Closed-form bounds for a C₂₃H₁₇ radical with four hexagons in the Hubbard model

The molecule is C₂₃H₁₇, with the SMILES [CH2]c1c(C=Cc2ccccc2)c2ccccc2c2ccccc12. Its 23 carbons, numbered in that order, have one π orbital each, and the 26 bonds are 1–2–…–11, 12–13–…–23, 2–23, 3–12, 6–11, 12–17 and 18–23. The Hamiltonian is H = −t Σ hᵢⱼ + U Σ nᵢ↑nᵢ↓, where hᵢⱼ = Σσ (c†ᵢσ cⱼσ + h.c.) hops along a bond. Here t = 1 and U = 2.4, so energies are in units of t.

We bracket E₀, the lowest energy of this finite lattice model with 23 π electrons, from the bond graph and its spectrum. Working figures are rounded, while bounds come from interval arithmetic.

Bounds are rounded outwards (lower ones down, upper ones up), and working figures to the nearest. Gaps and percentages come from the printed bounds.

The graph is bipartite, with the 12 atoms 1, 3, 5, 7, 9, 11, 13, 15, 17, 19, 21 and 23 on one sublattice and 11 on the other, so by Lieb's theorem the ground state has spin 1/2. Its adjacency matrix A has one zero eigenvalue, and the others are ±x, where y = x² solves y¹¹ − 26y¹⁰ + 289y⁹ − … − 336 = 0. So x = 2.5128, 2.1494, 1.9665, 1.8100, 1.4142, 1.3109, 1.1907, 1, 0.8658, 0.8122 and 0.6142. Dropping the repulsion gives E₀ ≥ −2Σx ≥ −31.294.

Langer and Mattis's bound splits H − 13.8 by spin, into two copies of Tσ + 0.6Σsᵢ(nᵢσ − ½), where Tσ is one spin's hopping and sᵢ = 2nᵢ,−σ − 1 = ±1 is conserved. With s the diagonal matrix of those signs, each is at least −½tr√(A² + 0.36 − 0.6(As + sA)). Changing sign on one sublattice reverses only the last term, so by concavity it can be dropped:
E₀ ≥ 13.8 − tr√(A² + 0.36) ≈ 13.8 − 2(2.5834 + 2.2316 + 2.0560 + 1.9069 + 1.5362 + 1.4417 + 1.3333 + 1.1662 + 1.0534 + 1.0098 + 0.8586) − 0.6 = −21.1542, and the certified bound is E₀ ≥ −21.155.

Counting closed walks avoids the eigenvalues. From tr A² = 52, Jensen's inequality gives E₀ ≥ 13.8 − 23√(52/23 + 0.36) ≥ −23.435. The graph has 26 bonds, 36 two-bond paths, 51 three-bond paths, seven three-armed stars and four 6-cycles, so tr A⁴ = 2×26 + 4×36 = 196 and tr A⁶ = 2×26 + 12×36 + 6×51 + 12×7 + 12×4 = 922. The Gauss rule with these moments of y = x² has nodes at the roots of 902y² − 5507y + 4764, 1.0434 and 5.0619, with weights 16.0318 and 6.9682. It can only overestimate √(y + 0.36), whose fourth derivative is negative, so E₀ ≥ −21.418, which recovers 88% of the 2.280 that Jensen lost.

For upper bounds, let the two spins fill the negative levels of −A with opposite staggered potentials ±Δ. At Δ = 0.4, with ω = √(x² + Δ²), each eigenvalue ±x contributes −x²/ω to the hopping energy and Δ/ω to the total staggered moment.

x | eigenvalues | ω | x²/ω | Δ/ω
2.5128 | 2 | 2.544 | 2.482 | 0.157
2.1494 | 2 | 2.186 | 2.113 | 0.183
1.9665 | 2 | 2.007 | 1.927 | 0.199
1.8100 | 2 | 1.854 | 1.767 | 0.216
1.4142 | 2 | 1.470 | 1.361 | 0.272
1.3109 | 2 | 1.371 | 1.253 | 0.292
1.1907 | 2 | 1.256 | 1.129 | 0.318
1.0000 | 2 | 1.077 | 0.929 | 0.371
0.8658 | 2 | 0.954 | 0.786 | 0.419
0.8122 | 2 | 0.905 | 0.729 | 0.442
0.6142 | 2 | 0.733 | 0.515 | 0.546
0.0000 | 1 | 0.400 | 0.000 | 1.000

The hopping energy is −29.982, and the moment per atom is m = 0.3404. Each atom's double occupancy is (1 − mᵢ²)/4, and uneven moments only lower the total, so this spin-density wave's repulsion is at most 13.8(1 − m²) ≈ 12.201, and E₀ ≤ −17.780. A self-consistent unrestricted determinant reaches −17.862, with |n↑ − n↓| = 0.71 (1), 0.50 (5), 0.44 (4), 0.39 (3), 0.35 (2), 0.34 (7, 11, 13), 0.33 (9, 22), 0.32 (16), 0.31 (15, 19), 0.30 (8, 10, 14, 20, 21), 0.26 (6, 17, 23) and 0.25 (12, 18) on the atoms in brackets.

A product of singlets puts the six-electron ground state on the hexagons {6, 7, 8, 9, 10, 11}, {12, 13, 14, 15, 16, 17} and {18, 19, 20, 21, 22, 23} (at most −4.9928 each) and the two-electron one on 2–3 and 4–5 (1.2 − √5.44 = −1.1324 each), and leaves one electron on atom 1. The other six bonds average to zero, so E₀ ≤ −17.243.

With the unrestricted determinant, −21.155 ≤ E₀ ≤ −17.862, a gap of 18% of that state's binding energy from separate atoms. Redoing the closed-form constructions at other U gives:

U | E₀ ≥ | ≤ spin-density wave | ≤ product of singlets | gap to the best of these
0.5 | −28.688 | −28.423 | −25.356 | 0.93%
1 | −26.362 | −25.560 | −22.926 | 3.1%
2 | −22.468 | −19.899 | −18.700 | 13%
4 | −16.968 | −11.966 | −12.662 | 34%
8 | −10.969 | −6.353 | −7.088 | 55%
16 | −6.165 | −3.231 | −3.673 | 68%